Ground-state bootstrap of a loop of three Josephson junctions

Superconducting islands 1 and 2 and the ground, 0, are joined by the junctions 1–0, 1–2 (area 0.75, flux phase π/2) and 2–0 (area 0.5). A junction of the default area, 1, has capacitance C and Josephson energy 2, in units of e²/2C. A further capacitance C joins each of 1–0 and 2–0. H = 4nᵀc⁻¹n + V, where c is the capacitance matrix in units of C, nⱼ = −i ∂/∂φⱼ counts Cooper pairs, with no cut-off, and
  V = −2 cos φ₁ − cos φ₂ + 1.5 sin(φ₁ − φ₂).
Bound the ground energy E₀ on both sides.

Bounds, including derived ones, are rounded outwards (lower ones down, upper ones up). Gaps and growth factors come from the printed numbers.

Here c = [2.75, −0.75; −0.75, 2.25], so the charging energy is (72n₁² + 48n₁n₂ + 88n₂²)/45. For an angle θ, write i[H, θ] = 2κm with [θ, m] = i, and V′ = i[m, V]. The stationarity of m sin tθ is the recursion 2κt⟨m cos tθ m⟩ = ⟨V′ sin tθ⟩ − ½κt³⟨cos tθ⟩. For instance, at t = 1:
  θ = φ₁: κ = 1.6, m = (3n₁ + n₂)/3, V′ = (6 sin φ₁ + sin φ₂ + 3 cos(φ₁ − φ₂))/3
    ⟨m cos θ m⟩ = (30 − 24⟨cos φ₁⟩ + 15⟨sin φ₂⟩ − 30⟨cos 2φ₁⟩ − 5⟨cos(φ₁ + φ₂)⟩ + 5⟨cos(φ₁ − φ₂)⟩ + 15⟨sin(2φ₁ − φ₂)⟩)/96
  θ = φ₁ − φ₂: κ = 112/45, m = (3n₁ − 4n₂)/7, V′ = (12 sin φ₁ − 8 sin φ₂ + 21 cos(φ₁ − φ₂))/14
    ⟨m cos θ m⟩ = (360⟨cos φ₁⟩ + 540⟨cos φ₂⟩ − 1568⟨cos(φ₁ − φ₂)⟩ − 540⟨cos(2φ₁ − φ₂)⟩ − 360⟨cos(φ₁ − 2φ₂)⟩ + 945⟨sin(2φ₁ − 2φ₂)⟩)/6272
  θ = φ₂: κ = 88/45, m = (3n₁ + 11n₂)/11, V′ = (6 sin φ₁ + 11 sin φ₂ − 12 cos(φ₁ − φ₂))/11
    ⟨m cos θ m⟩ = (495 − 540⟨sin φ₁⟩ − 968⟨cos φ₂⟩ − 270⟨cos(φ₁ + φ₂)⟩ + 270⟨cos(φ₁ − φ₂)⟩ − 495⟨cos 2φ₂⟩ + 540⟨sin(φ₁ − 2φ₂)⟩)/3872

For a real periodic F, H is the local energy ε = (H exp F)/exp F plus a positive form in the operators ∂ⱼ − ∂ⱼF. Take
  F = 0.5 cos φ₁ + 0.3 cos φ₂ − 0.4 sin(φ₁ − φ₂)
  ∂₁F = −0.5 sin φ₁ − 0.4 cos(φ₁ − φ₂)
  ∂₂F = −0.3 sin φ₂ + 0.4 cos(φ₁ − φ₂)
  ε = (−1096 − 2700 cos φ₁ + 384 sin φ₁ − 930 cos φ₂ − 480 sin φ₂ + 450 cos 2φ₁ + 180 cos(φ₁ + φ₂) − 180 cos(φ₁ − φ₂) + 1135 sin(φ₁ − φ₂) + 198 cos 2φ₂ − 480 sin(2φ₁ − φ₂) − 384 sin(φ₁ − 2φ₂) − 448 cos(2φ₁ − 2φ₂))/2250
A sum of squares proves ε ≥ −2.13, so E₀ ≥ −2.13. With more harmonics,
  F = 0.77 cos φ₁ + 0.32 cos φ₂ + 0.07 sin φ₂ − 0.05 cos 2φ₁ − 0.34 sin(φ₁ − φ₂)
  ε = (−82248 − 76348 cos φ₁ + 17408 sin φ₁ − 42100 cos φ₂ − 16016 sin φ₂ + 17361 cos 2φ₁ + 14784 cos(φ₁ + φ₂) + 7314 sin(φ₁ + φ₂) − 14784 cos(φ₁ − φ₂) + 76784 sin(φ₁ − φ₂) + 10725 cos 2φ₂ + 4928 sin 2φ₂ − 13860 cos 3φ₁ − 1920 cos(2φ₁ + φ₂) − 420 sin(2φ₁ + φ₂) + 1920 cos(2φ₁ − φ₂) − 31836 sin(2φ₁ − φ₂) − 3808 cos(φ₁ − 2φ₂) − 17408 sin(φ₁ − 2φ₂) + 900 cos 4φ₁ + 4080 sin(3φ₁ − φ₂) − 16184 cos(2φ₁ − 2φ₂))/112500
Now ε ≥ −1.86, so E₀ ≥ −1.86.

At level L, an operator O combines products of up to L of V's exponentials, and of up to L − 1 with one nⱼ. Every state has ⟨O†O⟩ ≥ 0, and the ground state is stationary and has ⟨O†[H, O]⟩ ≥ 0 too. The least and greatest ⟨H⟩ that they allow bound E₀, by exactly checked semidefinite duals. The gap is from the lower bound to the best trial energy, relative to the energy gained from V, −E₀ ≈ 1.52.

L | operators | lower, from ⟨O†O⟩ alone | lower | upper | gap | seconds
1 | 9 | −1.84 | −1.74 | none | 0.15 | 0.04
2 | 33 | −1.546 | −1.5217 | −0.78 | 0.0020 | 0.8

Trial states give E₀ ≤ −1.35 (a product state) and E₀ ≤ −1.5186 (all |nⱼ| ≤ 15). With constraints left out at level 2:

restriction | lower | distance from the best trial energy grows by
no exponential multiplies an nⱼ | −1.573 | ×18
⟨O†[H, O]⟩ ≥ 0 only at level 1, stationarity kept | −1.543 | ×7.9
no product of two exponentials | −1.561 | ×14
no new operator uses φ₁ | −1.563 | ×14
no new operator uses φ₁ − φ₂ | −1.545 | ×8.5

The constraints bound other means too. The last two columns are uncertified.

mean of | certified at level 2, with ⟨H⟩ ≤ the trial energy | an optimum of ⟨O†O⟩ ≥ 0 at level 1 | product state
cos φ₁ | [0.654, 0.677] | 0.67 | 0.69
sin(φ₁ − φ₂) | [−0.509, −0.480] | −0.53 | −0.33
cos φ₂ | [0.396, 0.422] | 0.44 | 0.44
n₁² | [0.378, 0.411] | 0.31 | 0.36
n₁n₂ | [−0.125, −0.107] | −0.093 | 0 within 10⁻⁴
cos(φ₁ − φ₂) | [0.241, 0.262] | 0.27 | 0.24
n₂² | [0.217, 0.251] | 0.18 | 0.19

With a flux phase of 0 on junction 1–2 instead, level 2 and a trial state put E₀ in [−1.8442, −1.8393], lower by at least 0.317. With a flux phase of π on junction 1–2 instead, level 2 and a trial state put E₀ in [−1.0433, −1.0421], higher by at least 0.475. Second-order perturbation theory gives −1.958, which is provably too low. The harmonic approximation min V + ½Σω, with min V ≈ −3.947 and ω ≈ 2.35, 3.16, gives −1.192, which is provably too high.